Ground-state phase diagram of the Ising model on the centred square lattice

The infinite centred square lattice consists of the integer points (x, y), of type A where x + y is even and B where it is odd, with metric R² = x² + y². Each site has a spin σ = ±1, and H = Σ J σᵢσⱼ + Σ Y σᵢσⱼσₖσₗ, counting each pair once, with couplings labelled by symmetry class. Y acts on every image of the 4-site cluster (0,0), (1,0), (2,0), (1,1) (2 per site).

class | R² | example | pairs per site
1 | 1 | (0,0) to (1,0), A–B | 2
2 | 2 | (0,0) to (1,1), A–A | 1
2′ | 2 | (1,0) to (0,1), B–B | 1

Bound the ground-state energy per site, E₀, for all real J₁, J₂, J₂′ and Y.

With spatial averages C = ⟨σᵢσⱼ⟩ and U = ⟨σᵢσⱼσₖσₗ⟩, the energy per site is E = 2J₁C₁ + J₂C₂ + J₂′C₂′ + 2YU. An inequality that holds in every state of a small cluster can be averaged over all the cluster's symmetry images. That makes it a linear constraint on these moments in any configuration, periodic or not. Below, a, b, c, … are the values on a cluster's sites, in order, and brackets give the classes of their pairs.

On the right triangle a (0,0), b (1,0), c (0,1) [ab, ac in class 1; bc in 2′], ⟨(b+c−a)²⟩ = 3 − 4C₁ + 2C₂′ ≥ 1, as the sum is odd, so L₁ = 1 − 2C₁ + C₂′ ≥ 0.
On the right triangle a (0,0), b (1,0), c (1,1) [ab, bc in 1; ac in 2], (a−b+c)² ≥ 1 gives L₂ = 1 − 2C₁ + C₂ ≥ 0.
On the sites of L₁, (a+b+c)² ≥ 1 gives L₃ = 1 + 2C₁ + C₂′ ≥ 0.
On the sites of L₂, (a+b+c)² ≥ 1 gives L₄ = 1 + 2C₁ + C₂ ≥ 0.
On a (0,0), b (1,0), c (2,0), d (1,1), add these lines, whose means follow the arrows:
  −(ab + bc) → −2C₁
  −(ad + cd) → −2C₂
  2abcd → 2U
Over 2⁴ states the least sum is −2, so L₅ = 1 − C₁ − C₂ + U ≥ 0.
On the sites of L₅, add:
  ab + bc → 2C₁
  −(ad + cd) → −2C₂
  −2abcd → −2U
Over 2⁴ states the least sum is −2, so L₆ = 1 + C₁ − C₂ − U ≥ 0.
On the centred square a (1,−1), b (0,0), c (1,0), d (2,0), e (1,1), add:
  ab + ad + be + de → 4C₂
  −2(abcd + abce + acde + bcde) → −8U
Over 2⁵ states the least sum is −4, so L₇ = 1 + C₂ − 2U ≥ 0.
On the sites of L₇, add:
  ab + ad + be + de → 4C₂
  2(abcd + abce + acde + bcde) → 8U
Over 2⁵ states the least sum is −4, so L₈ = 1 + C₂ + 2U ≥ 0.

These, with the obvious 1 − C₂′ ≥ 0, enclose a polytope with 11 vertices. As E is linear, its least value at a vertex bounds E₀ from below.

vertex | k with Lₖ = 0 | C₁ | C₂ | C₂′ | U | E
I | 1, 2, 5, 6, 7 | 1 | 1 | 1 | 1 | 2J₁ + J₂ + J₂′ + 2Y
II | 3, 4, 5, 6, 8 | −1 | 1 | 1 | −1 | J₂ + J₂′ − 2J₁ − 2Y
III | 1, 3, 5, 6 | 0 | 1 | −1 | 0 | J₂ − J₂′
IV | 2, 4, 7, 8 | 0 | −1 | 1 | 0 | J₂′ − J₂
V | 1, 2, 3, 4, 7, 8 | 0 | −1 | −1 | 0 | −J₂ − J₂′
VI | 2, 5, 8 | 1/2 | 0 | 1 | −1/2 | J₁ + J₂′ − Y
VII | 1, 2, 5, 8 | 1/2 | 0 | 0 | −1/2 | J₁ − Y
VIII | 4, 6, 7 | −1/2 | 0 | 1 | 1/2 | J₂′ + Y − J₁
IX | 3, 4, 6, 7 | −1/2 | 0 | 0 | 1/2 | Y − J₁
X | 1, 3, 6, 7 | 0 | 1/3 | −1 | 2/3 | (J₂ − 3J₂′ + 4Y)/3
XI | 1, 3, 5, 8 | 0 | 1/3 | −1 | −2/3 | (J₂ − 3J₂′ − 4Y)/3

Periodic structures realize these:
I: σ = +1 everywhere.
II: σ = +1 on type A and σ = −1 on type B.
III: σ = −1 only at (1,0), with periods (2,0), (0,2) (4-site √2×√2 cell).
IV: σ = −1 only at (0,0), with periods (2,0), (0,2) (4-site √2×√2 cell).
V: σ = −1 only where x ≡ 0 mod 2 (4-site √2×√2 cell).
VI: σ = −1 only at (0,0), with periods (2,2), (2,−2) (8-site 2×2 cell).
VII: σ = −1 only where y ≡ 0, 1 mod 4 (8-site cell).
VIII: σ = −1 only at (0,0), (1,1), (1,3), with periods (2,2), (2,−2) (8-site 2×2 cell).
IX: σ = −1 only where 2x + y ≡ 0, 1 mod 4 (8-site cell).
X: σ = −1 only at (1,−1), (0,0), (1,0), (1,1), (1,2), (1,4), with periods (2,0), (0,6) (12-site cell).
XI: σ = −1 only at (1,−1), (0,0), (1,0), (1,2), (0,4), (1,4), with periods (2,0), (0,6) (12-site cell).

As all 11 are realized, the bound is always exact. A realized vertex is a ground state wherever no adjacent vertex (in brackets) is lower, for example:
IX: J₂ + J₂′ ≥ J₁ + 3Y (II), J₁ ≥ J₂ + J₂′ + Y (V), J₂′ ≥ 0 (VIII), 3J₁ + J₂ + Y ≥ 3J₂′ (X).
X: 3J₁ + J₂ + 3J₂′ + Y ≥ 0 (I), J₂ ≥ 2Y (III), J₂ + Y ≤ 0 (V), 3J₂′ ≥ 3J₁ + J₂ + Y (IX).
XI: J₂ + 3J₂′ ≥ 3J₁ + Y (II), J₂ + 2Y ≥ 0 (III), Y ≥ J₂ (V), 3J₁ + 3J₂′ + Y ≥ J₂ (VII).

The last table starts from the box in which each moment has its own range, and admits the Lₖ by cluster size. It counts the region's vertices and those that a structure realizes. The searches whose results were kept took 0.7 s.

inequalities | vertices | realized | relative volume
none | 16 | 2 | 8.47
up to 3 sites | 10 | 2 | 2.82
up to 4 sites | 13 | 3 | 1.75
up to 5 sites | 11 | 11 | 1.00